Local-energy lower bounds in the M = 0⁻ sector of charges −2, −1, +5 with masses 1, 6, 2 in a plane

Particles 1, 2 and 3 have charges −2, −1, +5 and masses 1, 6, 2, and move in a continuous plane, with 1/r potentials. With ħ = 1,
H = p₁²/2 + p₂²/12 + p₃²/4 − 10/r₁ − 5/r₂ + 2/r₁₂,
where r₁ and r₂ are measured from particle 3 and p₃ = −p₁ − p₂.
The M = 0⁻ sector has angular momentum 0 and odd parity under reflection. It has no s orbitals, so its continuum starts at E∞ = −14.81481481…, the 2p energy of the pair (1, 3), whose reduced mass is 2/3. Bound the bottom E₁ of its spectrum from below without knowing any higher level, with gaps relative to the binding energy B = E∞ − E₁.

Bounds and the final range are rounded outwards (lower ends down, upper ends up). Gaps come from the printed numbers.

Barta's inequality. Every function of the sector is A times a function of r₁, r₂, r₁₂, with A = x₁y₂ − y₁x₂. Take φ = N exp(−S) with N = A, which needn't be normalizable. Writing ψ = φf gives ⟨H⟩ = ∫ |φ|² Σᵢ|∇ᵢf|²/(2mᵢ) + ⟨Hφ/φ⟩, so E₁ is at least the infimum of the local energy Hφ/φ = V + Σᵢ(ΔᵢS − |∇ᵢS|² + 2∇ᵢS·∇ᵢN/N)/(2mᵢ), as the kinetic energy annihilates N. The poles of the potential V cancel if S's slope in each distance is exactly that pair's reduced mass times its attraction, divided by ½ (in a plane) plus the order of N's zero where that pair meets, here (2/3) × 10/1.5, 1.5 × 5/1.5 and −(6/7) × 2/1.5. That gives S₀ = (40/9)r₁ + 5r₂ − (8/7)r₁₂ and, with θᵢ the angle at particle i,
Hφ/φ = −4519/189 + (320/63) cos θ₁ + (20/21) cos θ₂ − (100/9) cos θ₃.
This is least on a straight line, since a stationary triangle would need all three cosines' coefficients to share a strict sign. With particle 1, 2 or 3 in the middle it is −1057/27, −5839/189 or −1279/189, so E₁ ≥ −1057/27. Dropping the repulsion and p₃² gives −500/9, which is worse. From above, 126 Hylleraas terms give E₁ ≤ −19.9531, which sets the scale B ≈ 5.138.

Cubic corrections. Take S = S₀ + P/(ℓ² + r₁² + r₂²) with ℓ = 0.7, where the cubic P leaves those slopes unchanged wherever two particles meet. Hφ/φ is concave in P, so the best P solves a convex problem. Its terms were dropped one at a time, always the one least missed on a sample of triangles. The table admits them in the reverse order, and gives the best bound so far:
term added | E₁ ≥ | gap/B
r₁₂² | −1057/27 | 3.7
r₂(r₁² − r₁₂²) | −32.6 | 2.5
r₁³ | −29.15 | 1.8
[r₁r₂(r₁ + r₂ − r₁₂) + r₁₂(r₁² + r₂²)/2] | −28.92 | 1.7
r₁(r₂² − r₁₂²) | −28.6 | 1.7
r₁₂³ | −28.01 | 1.6
r₂³ | −25.43 | 1.1
r₂² | −24.81 | 0.95
r₁² | −24.56 | 0.90
r₁₂(r₁² − r₂²) | −24.43 | 0.87
With all the terms, ℓ = 0.1 gives −26.55, ℓ = 0.3 gives −25.15, ℓ = 2 gives −27.26 and ℓ = 4 gives −32.2.

Certificates. Clearing denominators turns Hφ/φ − E into a polynomial of degree 11, and its Bernstein coefficients are checked to be nonnegative on boxes of size and shape that cover all triangles, however large. With P's coefficients rounded, which can cost a little,
P = 1.2r₁₂² − 1.3r₂(r₁² − r₁₂²) proves E₁ ≥ −32.8;
P = 1.3r₁₂² − 1.2r₁³ − 0.61r₁(r₂² − r₁₂²) − 0.74r₂(r₁² − r₁₂²) + 0.34[r₁r₂(r₁ + r₂ − r₁₂) + r₁₂(r₁² + r₂²)/2] proves E₁ ≥ −28.67;
P = 0.859r₂² + 1.48r₁₂² − 2.33r₁³ − 3.21r₂³ − 1.69r₁₂³ − 2.04r₁(r₂² − r₁₂²) − 2.35r₂(r₁² − r₁₂²) + 2.51[r₁r₂(r₁ + r₂ − r₁₂) + r₁₂(r₁² + r₂²)/2] proves E₁ ≥ −24.82. On a few triangles, the local energy of S₀ compares as follows with that for the last P, whose three parts use the unrounded slopes:
r₁, r₂, r₁₂ | Hφ/φ for S₀ | S's three slopes | V | terms linear in S | quadratic term | Hφ/φ
0.2, 0.4, 0.6 | −6.8 | 4.30, 4.51, 1.20 | −59.17 | 59.50 | −17.86 | −17.53
0.2, 1, 0.8 | −39.1 | 4.38, 1.80, 1.69 | −52.5 | 54.0 | −14.2 | −12.7
0.2, 1, 1.2 | −6.8 | 4.64, 2.14, 1.26 | −53.3 | 54.5 | −19.9 | −18.7
0.4, 0.2, 0.2 | −30.9 | 3.19, 5.09, 0.239 | −40.000 | 45.137 | −24.973 | −19.836
0.4, 0.6, 0.8 | −16.8 | 3.62, 3.43, 1.57 | −30.8 | 24.4 | −18.3 | −24.7
0.6, 0.8, 1 | −20.1 | 3.24, 2.91, 1.64 | −20.92 | 14.66 | −16.10 | −22.36
1, 0.4, 0.8 | −26.7 | 1.79, 4.96, 1.49 | −20.0 | 18.6 | −16.8 | −18.2
1.2, 1.6, 2 | −20.1 | 3.45, 2.41, 1.23 | −10.5 | 6.7 | −14.7 | −18.5

What holds the cubic bound down at ℓ = 0.7. The dual optimum (uncertified) is a distribution over the triangles where Hφ/φ is least. Each row merges nearby triangles and shows the heaviest:
weight | r₁, r₂, r₁₂
54% | 0.427, 0.510, 0.722
17% | 0.219, 0.219, ≈ 0 (flat)
12% | 0.418, 0.061, 0.357 (flat)
10% | infinitely large, as 1.00 : 1.00 : ≈ 0 (flat)
5% | infinitely large, as ≈ 0 : 1.00 : 1.00 (flat)
2% | ≈ 0, 0.461, 0.461 (flat)
< 1% | all others

Higher degrees. Take S = S₀ + P/(ℓ² + r₁² + r₂²)ⁿ, with P of degree 2n + 1 and ℓ from a coarse scan:
n | coefficients | ℓ | E₁ ≥ | gap/B | seconds
1 | 10 | 0.7 | −24.43 | 0.87 | 0.6
2 | 40 | 0.5 | −20.469 | 0.10 | 4
3 | 98 | 0.5 | −20.0171 | 0.012 | 30
So −20.0171 ≤ E₁ ≤ −19.9531. The binding energy lies between 5.1382 and 5.2023.